Klein–Gordon levels of a pion bound to a Gaussian S nucleus, from both sides

In the continuum in three dimensions (ħ = c = 1, unit mass), (E − V)²ψ = (1 − ∇²)ψ with V = −0.117 erf(0.56r)/r. This models a fixed nucleus with Z = 16, with rounded parameters and no other forces, and mc² is taken as 139.6 MeV. Bound the lowest positive E for ℓ = 0, ℓ = 1 and ℓ = 2. Errors are relative to the binding energy 1 − E.

Bounds are rounded outwards (lower ones down, upper ones up). Errors come from the printed numbers; those marked "under" are worst cases, rounded up.

In each sector, and for any φ(r), completing a square gives 1 − ∇² ≥ M = 1 + φ′ + (2ℓ + 2)φ/r − φ². A solution needs (E − V)² ≥ M somewhere, and V ≤ 0, so E ≥ inf L with L = V + √M. From above, a trial energy E < 1 is at or above the level once ⟨(E − V)²⟩ ≥ 1 + ⟨p²⟩ in some state, so any reduced radial function u gives E ≤ ⟨V⟩ + √(1 + ⟨p²⟩ − ⟨V²⟩ + ⟨V⟩²). From a simple start, and with coefficients from convex optimization, each step adds the term that does best and can be rounded and proved in interval arithmetic, with near ties going to the shorter formula. A few of the others, picked by rank, are compared with it, using unrounded and uncertified optima. The tables give L at a few radii, the lower bound's error, and the time to round and prove it. Errors are measured from the middle of a validated node count's interval.

Take ℓ = 0. As V ≥ −0.117/r, N = ½ + √(0.25 − 0.013689) ≈ 0.986118 gives E ≥ N/√(N² + 0.013689) ≥ 0.99303 (6.7%).
1. With φ = 0.1177, M = 0.2354/r + 0.98614671 and L ≥ 0.99304, tightest at r ≈ 4.1 and ∞.
2. Adding r/√(4 + r²) removes 73% of the error. That gain would be 65% as large with e^(−0.5r) and 13% with 1/(5 + r). The constant drops out. With φ = 0.1148r/√(4 + r²), M = 1 + 0.3444/√(4 + r²) − 0.01317904r²/(4 + r²) − 0.1148r²/(4 + r²)^(3/2) and L ≥ 0.99335, tightest at r ≈ 3.0 and 27.
3. Adding r e^(−0.5r) removes 42% of the error. That gain would be 78% as large with r/√(25 + r²) and 39% with r/(50 + r). With φ = 0.1142r/√(4 + r²) + 0.0022r e^(−0.5r), M = 1 + 0.3426/√(4 + r²) + 0.0066e^(−0.5r) − 0.0011r e^(−0.5r) − 0.01304164r²/(4 + r²) − 0.00050248r²e^(−0.5r)/√(4 + r²) − 0.1142r²/(4 + r²)^(3/2) − 0.00000484r²e^(−r) and L ≥ 0.993398, tightest at r ≈ 3.3 and 11.
A node count gives 0.993465538 < E < 0.993465539.
step | L(2) | L(6) | L(12) | L(21) | L(40) | error | time
1 | 0.99876 | 0.99311 | 0.99313 | 0.99311 | 0.99308 | 6.5% | 20 ms
2 | 0.99449 | 0.99354 | 0.99340 | 0.99336 | 0.99337 | 1.8% | 80 ms
3 | 0.994915 | 0.993436 | 0.993399 | 0.993403 | 0.993419 | 1.0% | 0.1 s
u = r e^(−0.11r) has ⟨p²⟩ = 0.0121, ⟨V⟩ ≈ −0.01249542 and ⟨V²⟩ ≈ 0.00024542, so the root is about 1.00598743 and E ≤ 0.993493 (0.42%). u = r e^(−0.114√(r² + 6.25)) has ⟨p²⟩ ≈ 0.011942215, ⟨V⟩ ≈ −0.012445679 and ⟨V²⟩ ≈ 0.000238018, so the root is about 1.005912070 and E ≤ 0.99346640 (0.013%). The Schrödinger level, near 0.9935249 with its rest mass, is too high by about 0.91%.

Take ℓ = 1. As V ≥ −0.117/r, N = ½ + √(2.25 − 0.013689) ≈ 1.99543 gives E ≥ N/√(N² + 0.013689) ≥ 0.99828544 (0.010%).
1. With φ = 0.05917, M = 0.23668/r + 0.9964989111 and L ≥ 0.998247, tightest at r ≈ 4.1 and ∞.
2. Adding r/(4 + r²) removes 99% of the error. That gain would be 99% as large with r/(2 + r). With φ = 0.05853 + 0.00475r/(4 + r²), M = 0.23412/r + 0.9965742391 + 0.02375/(4 + r²) − 0.000556035r/(4 + r²) − 0.0095225625r²/(4 + r²)² and L ≥ 0.99828539, tightest at r ≈ 35.
A node count gives 0.9982856178 < E < 0.9982856179.
step | L(10) | L(24) | L(40) | L(62) | L(100) | error | time
1 | 0.998333 | 0.998300 | 0.998282 | 0.998271 | 0.998263 | 2.3% | 30 ms
2 | 0.99828668 | 0.99828544 | 0.99828540 | 0.99828544 | 0.99828550 | 0.013% | 0.1 s
u = r² e^(−0.059r) has ⟨p²⟩ = 0.003481, ⟨V⟩ ≈ −0.0034513342 and ⟨V²⟩ ≈ 0.0000158639, so the root is about 1.0017370153 and E ≤ 0.998285682 (0.0037%).

Take ℓ = 2. As V ≥ −0.117/r, N = ½ + √(6.25 − 0.013689) ≈ 2.9972607 gives E ≥ N/√(N² + 0.013689) ≥ 0.999238978882 (under 4×10⁻⁶%).
1. With φ = 0.0395, M = 0.237/r + 0.99843975 and L ≥ 0.999219, tightest at r = ∞.
2. Adding 1/(5 + r) removes 99% of the error. That gain would be 99.8% as large with r/(25 + r²). With φ = 0.038986 + 0.0053/(5 + r), M = 0.233916/r + 0.998480091804 + 0.0318/(r(5 + r)) − 0.0004132516/(5 + r) − 0.00532809/(5 + r)² and L ≥ 0.99923881, tightest at r ≈ 80.
3. Adding r/√(25 + r²) removes 99.7% of the error. That gain would be 95% as large with r/(400 + r²). With φ = 0.03993 + 0.002774/(5 + r) − 0.000924227r/√(25 + r²), φ′ + 6φ/r = 0.23958/r + 0.01387(6 + r)/(r(5 + r)²) − 0.000924227(175 + 6r²)/(25 + r²)^(3/2) and L ≥ 0.99923897838, tightest at r ≈ 37 and 94.
A node count gives 0.99923897890 < E < 0.99923897891.
step | L(30) | L(56) | L(85) | L(120) | L(200) | error | time
1 | 0.999265 | 0.999246 | 0.999237 | 0.999232 | 0.999227 | 2.6% | 30 ms
2 | 0.99924078 | 0.99923897 | 0.99923882 | 0.99923891 | 0.99923914 | 0.022% | 0.1 s
3 | 0.99923897966 | 0.99923897872 | 0.99923897840 | 0.99923897853 | 0.99923897963 | 0.000069% | 0.2 s
u = r³ e^(−0.039r) has ⟨p²⟩ = 0.001521, ⟨V⟩ ≈ −0.001520999977 and ⟨V²⟩ ≈ 0.000002776127, so the root is about 1.000759979872 and E ≤ 0.99923897990 (0.00013%).

Without the node counts, the best bounds above put the steps from one of these levels to the next between 0.6727 and 0.6824 MeV, and between 0.133080 and 0.133115 MeV.